Choosing N-representability conditions beyond P, Q and G: 8 electrons in 6 orbitals of the molecule C=C1SN1C

The molecule C₃H₅NS (SMILES C=C1SN1C, with its heavy atoms numbered from the left). Bond lengths in Å: C2–S 1.73; S–N 1.79. We keep 8 electrons in 6 localized RHF/6-31G* orbitals, and freeze the other 38. Filled in the mean field: 1 = s(S), 2 = σ(C2–S), 3 = σ(S–N), 4 = p(S). Empty: 5 = σ*(S–N), 6 = σ*(C2–S).

H = Σ h_pq E_pq + ½ Σ (pq|rs)(E_pq E_rs − δ_qr E_ps), where E_pq = a_p†a_q + b_p†b_q, and a and b annihilate up and down electrons. Our bounds are for this finite model, defined by these rounded integrals, with h_pq = h_qp, (pq|rs) = (qp|rs) = (rs|pq) and all others zero. Repulsion integrals under 15 were replaced by their mean field. All energies are in millihartree.
h11 = −3553, h22 = −3520, h33 = −3412, h44 = −3161, h55 = −2819, h66 = −2692, h12 = −212, h13 = −167, h15 = −89, h16 = 99, h23 = −198, h24 = 1, h25 = −34, h26 = 250, h34 = 4, h35 = −305, h36 = 71, h56 = 32
(11|11) = 562, (11|22) = 374, (11|33) = 359, (11|44) = 462, (11|55) = 387, (11|66) = 372, (22|22) = 598, (22|33) = 383, (22|44) = 394, (22|55) = 369, (22|66) = 521, (33|33) = 583, (33|44) = 364, (33|55) = 516, (33|66) = 367, (44|44) = 465, (44|55) = 369, (44|66) = 369, (55|55) = 503, (55|66) = 357, (66|66) = 512
(12|12) = 28, (13|13) = 29, (14|14) = 92, (15|15) = 53, (16|16) = 46, (23|23) = 20, (24|24) = 25, (26|26) = 127, (34|34) = 15, (35|35) = 143, (36|36) = 17, (45|45) = 19, (46|46) = 17
(11|15) = −20, (11|16) = 29, (11|23) = −17, (11|26) = −90, (11|35) = 97, (22|12) = 39, (22|16) = −64, (22|23) = 32, (22|25) = 34, (22|26) = 39, (22|35) = 41, (22|56) = −19, (33|13) = 38, (33|15) = 62, (33|16) = −16, (33|23) = 25, (33|26) = −15, (33|35) = −65, (33|36) = −48, (44|12) = 18, (44|26) = −64, (44|35) = 72, (44|56) = −18, (55|13) = 19, (55|15) = 37, (55|23) = 15, (55|26) = −30, (55|35) = −56, (55|36) = −36, (66|12) = 16, (66|16) = −42, (66|23) = 28, (66|25) = 21, (66|26) = 64, (66|35) = 29, (66|56) = −15
(12|16) = −31, (12|26) = −16, (13|15) = 36, (14|24) = 21, (14|45) = 16, (14|46) = −16, (23|26) = 23, (24|46) = −17, (26|35) = −41, (34|45) = 15, (35|36) = 16, (35|56) = −24

How cheaply can we bound the energy E of the lowest singlet to within 0.1? The variational 2-RDM (two-electron reduced density matrix) lower bound, or bootstrap, is a semidefinite program. Its unknowns are the one- and two-body moments (expectation values), and it minimizes ⟨H⟩ under conditions that the true state meets. The moments that it finds, the minimizer, need not be those of any state. They can be taken real, and averaged over spin rotations. We start with the sum rules ⟨N⟩ = 8, ⟨E_pq N⟩ = 8⟨E_pq⟩ and ⟨S²⟩ = 0, and with ⟨O†O⟩ ≥ 0 for every O that removes two electrons (the P condition), adds two (Q) or moves one (G). At each step we try further conditions, going on to larger ones, up to a limit, if none gains much. We shortlist them by their results, and from that list keep the cheapest that meets the target, or else the cheapest that gains at least half as much as the best.

For orbital 1, say, α1 = a1†a1, β1 = b1†b1, α1′ = 1 − α1, n1 = E11, m1 = 2 − n1, S1 is its spin, and z1 and s1 project on zero and single occupation. A configuration lists the number of electrons in each orbital. The upper bound comes from a trial state, here the lowest singlet eigenvector, at −16195.843. Its main configurations, with their weights rounded down, are 222200 96.9%, 220220 1.5%, 202202 0.83%, 211211 0.21%, 022220 0.09%, 220211 0.07%. Numbers are computed in floating point unless they are called proved. Proved bounds are rounded outwards. Unproved energies and gains can be off by 1 in their last digit, as we round them so that they add up. Working uses the printed numbers, an expectation value given without working uses the unrounded moments, and a 0 may be a small number rounded.

Step 1. P, Q and G give −16197.117, which leaves a gap of 1.274. We show a few of the moments, rounded, in units of 10⁻⁴. We mostly pick ones that differ a lot from the trial state's, or that a test below depends on.
moment | meaning | trial state | minimizer
m2m3 | holes in σ(C2–S) times holes in σ(S–N) | 37 | 98
m2n5 | holes in σ(C2–S) times electrons in σ*(S–N) | 44 | 139
m3n6 | holes in σ(S–N) times electrons in σ*(C2–S) | 55 | 140
n5n6 | electrons in σ*(S–N) times electrons in σ*(C2–S) | 39 | 164
E65 | an electron from σ*(S–N) to σ*(C2–S) | 82 | 95
E53² | a pair from σ(S–N) to σ*(S–N) | −2472 | −2523
E52E63 | electrons from σ(C2–S) to σ*(S–N) and from σ(S–N) to σ*(C2–S) | −320 | −136
Against the trial state, the minimizer changes the terms of H that move no electrons by +2.91. Among the others, it saves most on moving a pair from σ(S–N) to σ*(S–N) (−0.73), then two electrons from σ(C2–S) and σ(S–N) to σ*(S–N) and σ*(C2–S) (−0.49), then a pair from s(S) to σ*(C2–S) (−0.49).
With K = n5 + n6 electrons excited, ⟨K(K − 1)⟩/⟨K⟩ would be 1 for double excitations alone. It is 1.02 in the trial state and 1.38 in the minimizer, whose excitations come in larger bunches.

Erdahl's T1 condition is ⟨O†O + OO†⟩ ≥ 0 for any sum O of products of three annihilators. The three-body terms cancel. T2 is like T1, but for products of a creator followed by two annihilators. The negative eigenvalues of the whole T1 matrix, over spin orbitals, add up to −184 in those units, with most weight on products of the orbitals 236 (10%), 355 (9%), 226 (9%) and 256 (9%). Those of T2 add up to −1607, led by 5†26 (6%), 6†26 (4%), 3†35 (3%) and 6†56 (3%).

To find the numbered tests, we scan thousands of simple inequalities at the minimizer, and pick a few that it breaks, favouring short ones with a large estimated gain.

(1) This tests the amplitude for moving two electrons from σ(C2–S) and σ*(S–N) to σ(S–N) and σ*(C2–S) with the T2 operators u = b5†a2a5, v = b5†a2a6 and w = b5†a3a6, writing (u,v) for ⟨u†v + vu†⟩.
(u,u) = ⟨α2α5β5′ + α2′α5′β5⟩ = ⟨α5 − α2′α5 + α2′β5 − α5β5⟩ = 209 − 36 + 33 − 188 = 18
(v,v) = ⟨α2β5′α6 + α2′β5α6′⟩ = ⟨α6 + α2′β5 − α2′α6 − β5α6⟩ = 125 + 33 − 107 − 45 = 6
(w,w) = ⟨α3β5′α6 + α3′β5α6′⟩ = ⟨α6 + α3′β5 − α3′α6 − β5α6⟩ = 125 + 175 − 33 − 45 = 222
(u,v) = ⟨a6†a5 − a6†a5α2′ − a6†a5β5⟩ = 47 − 12 − 29 = 6
(u,w) = ⟨a3†a6†a5a2⟩ = 69
(v,w) = ⟨−a3†a2β5 + a3†a2α6⟩ = −28 + 19 = −9
For O = 3u − 2v − w, (O,O) = 9(18) + 4(6) + 222 − 12(6) − 6(69) + 4(−9) = −114, which is impossible. The trial state gives 75. Mixing in 114/189 ≈ 60% of the trial state would repair it, so alone it can close at most that much of the gap.

T2′ extends T2 by letting each of its two squares add its own single annihilators, on any of the same orbitals, to O. Braces limit O to some orbitals. Three sets in braces give the orbitals for each of O's three factors. We can ask that a few orbitals have a positive reduced density matrix, with only the electron numbers and spins that the other orbitals can complete. Its higher moments are new unknowns, shared with any other condition on those orbitals.
A condition's cost is its number of Lagrange multipliers: one for an equation or inequality, and r(r + 1)/2 for each spin block with r rows, which makes 2034 for P, Q and G. Its least eigenvalue is that of its matrix at the current minimizer, in the moments' units, with a row for each distinct product of operators. Its gain is the rise in the bound when we add it and solve again. A density matrix has a row for each allowed state. Higher moments are chosen to make the least eigenvalue as large as possible, even where kept conditions share them.
To search for good orbitals for a type of condition, we estimate the gains of many choices, solve with up to three of the most promising, and list the best. Other candidates may just take the orbitals of a numbered test. In all we solve with 21 conditions, and list 8.
condition | cost | least eigenvalue | gain
(1) alone | 1 | – | 0.048
density matrix of {2,4} | 15 | −0.34 | 0.003
T1 on {1,2,6} | 37 | −0.21 | 0.000
T1 on {2}{2,6}{1,3,5} | 51 | −4.3 | 0.014
T2′ on {2,4} | 81 | −0.91 | 0.002
T2′ on {5,6}†{6}{2,3,6} | 181 | −9.4 | 0.086
T1 on {2,3,5,6} | 220 | −12 | 0.091
T2′ on {5,6}†{2,3}{5,6} | 336 | −17 | 0.172
We keep T2′ on {5,6}†{6}{2,3,6}, and the gap falls to 1.188.

Step 2. The unit is now 10⁻⁵.
moment | meaning | trial state | minimizer
z1 | s(S) empty | 158 | 198
m2n5 | holes in σ(C2–S) times electrons in σ*(S–N) | 436 | 1016
n5n6 | electrons in σ*(S–N) times electrons in σ*(C2–S) | 394 | 1301
E53² | a pair from σ(S–N) to σ*(S–N) | −24720 | −25227
E51m3 | an electron from s(S) to σ*(S–N), times holes in σ(S–N) | 39 | 227
⟨K(K − 1)⟩/⟨K⟩ is 1.27, against 1.02 in the trial state.

The negative eigenvalues of T1 add up to −1265, led by 355 (12%), 166 (10%), 155 (10%) and 266 (8%). Those of T2 add up to −11893, led by 5†26 (5%), 1†23 (4%), 3†35 (3%) and 6†26 (3%).

(2) This tests the amplitude for moving an electron from s(S) to σ*(S–N) with the T2 operators u = b1†a1a3, v = b1†a3a5 and w = b2†a1a3.
(u,u) = ⟨α1β1′α3 + α1′β1α3′⟩ = ⟨β1′ − α1′β1′ + α1′α3′ − β1′α3′⟩ = 242 − 198 + 51 − 76 = 19
(v,v) = ⟨β1′α3α5 + β1α3′α5′⟩ = ⟨α3′ − β1′α3′ + β1′α5 − α3′α5⟩ = 1937 − 76 + 196 − 1857 = 200
(w,w) = ⟨α1β2′α3 + α1′β2α3′⟩ = ⟨β2′ − α1′β2′ + α1′α3′ − β2′α3′⟩ = 1094 − 90 + 51 − 211 = 844
(u,v) = ⟨−a5†a1β1′ + a5†a1α3′⟩ = −(−22) + 47 = 69
(u,w) = ⟨−b2†b1 + b2†b1α1′ + b2†b1α3′⟩ = −123 + 33 + (−6) = −96
(v,w) = ⟨a5†b2†b1a1⟩ = 15
For O = 7u − 2v + w, (O,O) = 49(19) + 4(200) + 844 − 28(69) + 14(−96) − 4(15) = −761, which is impossible. The trial state gives 252.

Doublet or quartet limits O to that spin.
We solve with 22 conditions, and list 11.
condition | cost | least eigenvalue | gain
(2) with any coefficients | 6 | −15 | 0.026
T2 on {1,2}†{3}{1,5} | 46 | −15 | 0.026
T2′ on {4,5} | 81 | −2.7 | 0.001
density matrix of {1,2,3} | 91 | −9.0 | 0.151
T1 on {1,2,3,6} | 220 | −55 | 0.051
T2′ on {5,6}†{2,3}{5,6} | 336 | −78 | 0.086
density matrices of {1,2,3}, {1,2,5}, {1,3,5} and {1,3,6} | 364 | −9.2 | 0.300
T1 on {1,3,5}{1,3,5}{2,3,5,6} | 379 | −79 | 0.072
T2′ on {2,3,5,6}†{2}{2,5,6} | 442 | −59 | 0.039
quartet T2 on {1,2,3,5}†{1,3,5,6}{2,3,5,6} | 820 | −132 | 0.758
T1 on {1,2,3,5,6} | 875 | −138 | 0.432
We keep quartet T2 on {1,2,3,5}†{1,3,5,6}{2,3,5,6}, and the gap falls to 0.430.

Step 3.
moment | meaning | trial state | minimizer
z4 | p(S) empty | 44 | 62
n5n6 | electrons in σ*(S–N) times electrons in σ*(C2–S) | 394 | 654
S4·S6 | spin correlation of p(S) and σ*(C2–S) | 0 | 19
S5·S6 | spin correlation of σ*(S–N) and σ*(C2–S) | −96 | −141
E52E63 | electrons from σ(C2–S) to σ*(S–N) and from σ(S–N) to σ*(C2–S) | −3202 | −2902

The negative eigenvalues of T1 add up to −352, led by 355 (21%), 266 (17%), 226 (12%) and 155 (11%). Those of T2 add up to −2940, led by 5†26 (6%), 6†56 (5%), 6†26 (5%) and 3†35 (4%).

(3) The spin of σ*(C2–S) can couple to p(S) only while that holds one electron, and S4·S6 is −¾ in a singlet and ¼ in a triplet. So S4·S6 ≤ ¼ s4.
⟨¼ s4 − S4·S6⟩ = ¼(22) − 19 = −13.5, which is impossible. The trial state gives 0.

We solve with 13 conditions, and list 7.
condition | cost | least eigenvalue | gain
density matrix of {4,6} | 15 | −6.8 | 0.017
(3) for every choice of orbitals | 30 | – | 0.017
T2′ on {2,6}†{3,6}{5,6} | 274 | −13 | 0.012
density matrix of {2,3,5,6} | 507 | −3.7 | 0.288
T2′ on {2,4,6} | 606 | −21 | 0.021
T1 on {1,2,3,5,6} | 875 | −34 | 0.085
T1 on {2,6}{1,2,4,6}{1,3,4,5,6} | 1008 | −25 | 0.043
We keep the density matrix of {2,3,5,6}, and the gap falls to 0.142.

Step 4. The unit is now 10⁻⁶.
moment | meaning | trial state | minimizer
z4 | p(S) empty | 445 | 496
n5n6 | electrons in σ*(S–N) times electrons in σ*(C2–S) | 3941 | 4958
S5·S6 | spin correlation of σ*(S–N) and σ*(C2–S) | −964 | −1141
E53² | a pair from σ(S–N) to σ*(S–N) | −247198 | −247919
E64E43 | electrons from p(S) to σ*(C2–S) and from σ(S–N) to p(S) | −1 | 138
Against the trial state, the minimizer changes the terms of H that move no electrons by +0.537. Among the others, it saves most on moving a pair from σ(S–N) to σ*(S–N) (−0.103), then an electron from s(S) to σ*(C2–S) (−0.070), then two electrons from σ(C2–S) and σ(S–N) to σ*(S–N) and σ*(C2–S) (−0.065).

The negative eigenvalues of T1 add up to −909, led by 355 (24%), 155 (23%), 266 (15%) and 166 (13%). Those of T2 add up to −6902, led by 1†26 (4%), 5†35 (4%), 3†35 (3%) and 1†46 (3%).

(4) This tests the amplitude for moving an electron from σ*(S–N) to σ*(C2–S) with the T2′ operators u = b4†a4b6, v = b4†b3a4, w = α4′a5 and x = β4′a5.
(u,u) = ⟨α4β4′β6 + α4′β4β6′⟩ = ⟨α4′ − α4′β4′ − α4′β6 + β4′β6⟩ = 503 − 496 − 235 + 224 = −4, which is already impossible
(v,v) = ⟨β3α4β4′ + β3′α4′β4⟩ = ⟨β4′ + β3′α4′ − β3′β4′ − α4′β4′⟩ = 503 + 16 − 13 − 496 = 10
(w,w) = ⟨α4′α5 + α4′α5′⟩ = ⟨α4′⟩ = 503
(x,x) = ⟨β4′α5 + β4′α5′⟩ = ⟨β4′⟩ = 503
(u,v) = ⟨b6†b3α4′ − b6†b3β4′⟩ = 22 − 45 = −23
(u,w) = ⟨−a4†b6†b4a5⟩ = −18
(u,x) = ⟨a4†b6†b4a5⟩ = 18
(v,w) = ⟨a5†b4†b3a4⟩ = −4
(v,x) = ⟨−a5†b4†b3a4⟩ = 4
(w,x) = ⟨α4′β4′⟩ = 496
For O = 2u + v + w − x, (O,O) = 4(−4) + 10 + 503 + 503 + 4(−23) + 4(−18) − 4(18) + 2(−4) − 2(4) − 2(496) = −244, which is impossible. The trial state gives 4.9.

We solve with 11 conditions, and list 5.
condition | cost | least eigenvalue | gain
density matrix of {1,2,3,6} | 507 | −5.7 | 0.065
density matrix of {3,4,5,6} | 507 | −5.2 | 0.014
T2′ on {3,4,6} | 606 | −54 | 0.002
T1 on {1,2,3,5,6} | 875 | −150 | 0.017
T2′ on {4}†{1,2,3,4}{3,4,5,6} | 911 | −67 | 0.005
We keep the density matrix of {1,2,3,6}, and the gap falls to 0.077.

These four additions cost 2015, and meet the target. Leaving out each addition in turn would lose 0.000, 0.046, 0.251 and 0.065. So T2′ on {5,6}†{6}{2,3,6}, the costliest that the target can spare, could now be dropped, which would save 181 and leave a gap of 0.077. For comparison, P, Q and G would leave 0.592 with all of T1 at a cost of 2695, or 0.011 with all of T2′ at a cost of 30201.

For the conditions that we kept, the Lagrange multipliers write H as a constant plus terms with nonnegative expectation values (a sum-of-squares certificate, too long to print). Rounding them and the trial state, checking in exact arithmetic and rounding the result outwards proves −16195.921 ≤ E ≤ −16195.843.
Evaluating the certificate in the trial state shows where the remaining gap is, rounded so as to add up: 0.015 in P, 0.016 in Q, 0.013 in G, 0.011 in quartet T2 on {1,2,3,5}†{1,3,5,6}{2,3,5,6}, 0.015 in the density matrix of {2,3,5,6} and 0.007 in the density matrix of {1,2,3,6}. The other condition has under 0.001.